Enclosing the natural occupation numbers of HCPH⁺

HCPH⁺ is linear, in the order H–C–P–H′ along z. It has C–H = 1.09 Å, C–P = 1.52 Å and P–H′ = 1.41 Å. Ĥ is the Coulomb Hamiltonian of 8 electrons (14 more are frozen) in 9 orbitals: 6σ² 7σ² 2π⁴ of Hartree–Fock (RHF) in cc-pVDZ, and the 5 virtual combinations closest to the STO-3G space. Its rounded integrals define a finite-basis problem, not the continuum one. Energies are in mEh, with totals counted from E(RHF) = −379.325 Eh. The Fock levels are 6σ −1031 (35% on P), 7σ −915 (38% on C), 2π −662 (55% on P), 8σ −101 (42% on H′), 3π −72 (54% on C), 9σ 294 (45% on H) and 10σ 652 (43% on P). Percentages are uncertified weights of orbitals on atoms and, below, of vectors in excitations i → a of the RHF determinant (only the largest are listed).

ψ is the lowest of 1436 ¹A₁ states (in C₂v), and n₁ ≥ … ≥ n₉ are the eigenvalues of its spin-summed one-electron density matrix. Given sharp floors L under its energy and β under the next level, bound them from the energies E and occupations of trial states φ: configuration interaction with at most a given number of unpaired electrons, the seniority. Bounds are rounded outwards. Widths are taken from the printed bounds; other table entries, intermediate steps and diagnostics use unrounded values.

As an exception, sums of occupations come from their rounded bounds. The margin (±) from Weyl's inequality is rounded up.

The second ¹A₁ level (95% 2π → 3π), rounded down, is β = 174. A verified Cholesky factorization of Ĥ − β plus a rank-one term proves that only ψ lies below it (this step needs the whole matrix, and is not timed below). A converged Temple bound gives L ≈ −116.5122. By Eckart, the angle between φ and ψ has sin²θ ≤ (E − L)/(β − L). Half of any orbital's occupation is a probability, sin²α, and no measurement separates two states by more than their angle, so α moves by at most θ. By min–max this holds for each n_k.

Seniority 4 lies 0.97530 above L, so θ ≤ arcsin √(0.97530/290.512) ≈ 0.05798. Its n₅ = 0.0721 has α = 0.1910, so ψ's lies between 2 sin²(0.1910 − θ) and 2 sin²(0.1910 + θ), in [0.035, 0.122]. Its n₄ = 1.9273 has α = 1.3790, so ψ's lies between 2 sin²(1.3790 − θ) and 2 sin²(1.3790 + θ), in [1.877, 1.965]. Weyl's inequality with the trace distance gives only n₅ = 0.0721 ± 0.116, which does not even prove it positive. The last column divides by the uncertified true n₅ = 0.0730.
φ | dimension | ms to find φ | E − L | θ ≤ | true θ (uncertified) | n₄ of φ | of ψ | n₅ of φ | of ψ | width/n₅
RHF | 1 | <0.1 | 117 | 0.686 | 0.32 | 2 | [1.197, 2] | 0 | [0, 0.803] | 11
seniority 0 | 126 | 2 | 55.6 | 0.453 | 0.23 | 1.9293 | [1.283, 2] | 0.0709 | [0, 0.718] | 9.8
seniority 2 | 546 | 37 | 46.3 | 0.411 | 0.22 | 1.9278 | [1.359, 2] | 0.0715 | [0, 0.639] | 8.8
seniority 4 | 1066 | 250 | 0.975 | 0.0580 | 0.021 | 1.9273 | [1.877, 1.965] | 0.0721 | [0.035, 0.122] | 1.2
seniority 6 | 1366 | 660 | 0.371 | 0.0358 | 0.012 | 1.9268 | [1.897, 1.952] | 0.0726 | [0.048, 0.102] | 0.74

With seniority 6's θ ≤ 0.0358:
occupation | φ's natural orbital | in φ | α | in ψ
n₁ | 92% 6σ | 1.9791 | 1.4685 | [1.962, 1.992]
n₂ | 92% 7σ | 1.9678 | 1.4435 | [1.947, 1.984]
n₃, n₄ | 100% 2π | 1.9268 | 1.3783 | [1.897, 1.952]
n₅, n₆ | 100% 3π | 0.0726 | 0.1917 | [0.048, 0.102]
n₇ | 94% 8σ | 0.0311 | 0.1249 | [0.015, 0.052]
n₈ | 85% 9σ | 0.0152 | 0.0874 | [0.005, 0.031]
n₉ | 89% 10σ | 0.0080 | 0.0632 | [0.001, 0.020]

The weak occupations, from n₅ on, add up to [0.11, 0.31], while 8 less the others gives [0.12, 0.30]. Between 0.02 and 1.98, a common rule for choosing active orbitals, lie n₃ to n₆, and n₁, n₂, n₇, n₈ and n₉ remain undecided. Lowering L by 0.1 would widen n₅ to [0.045, 0.106], by 1 to [0.030, 0.133] and by 10 to [0, 0.274].

Varying C–P, with new orbitals, seniority 6 gives:
C–P | E − L | β − L | θ ≤ | n₄ of φ | of ψ | n₅ of φ | of ψ
1.30 Å | 0.167 | 376 | 0.0211 | 1.9515 (2π) | [1.937, 1.964] | 0.0485 (3π) | [0.036, 0.063]
1.52 Å | 0.371 | 291 | 0.0358 | 1.9268 (2π) | [1.897, 1.952] | 0.0726 (3π) | [0.048, 0.102]
1.80 Å | 0.613 | 212 | 0.0538 | 1.8779 (2π) | [1.821, 1.925] | 0.1192 (3π) | [0.073, 0.176]
2.10 Å | 0.807 | 151 | 0.0731 | 1.7836 (2π) | [1.684, 1.866] | 0.2033 (3π) | [0.123, 0.300]
2.40 Å | 1.03 | 38 | 0.165 | 1.6052 (2π) | [1.315, 1.831] | 0.3370 (8σ) | [0.130, 0.615]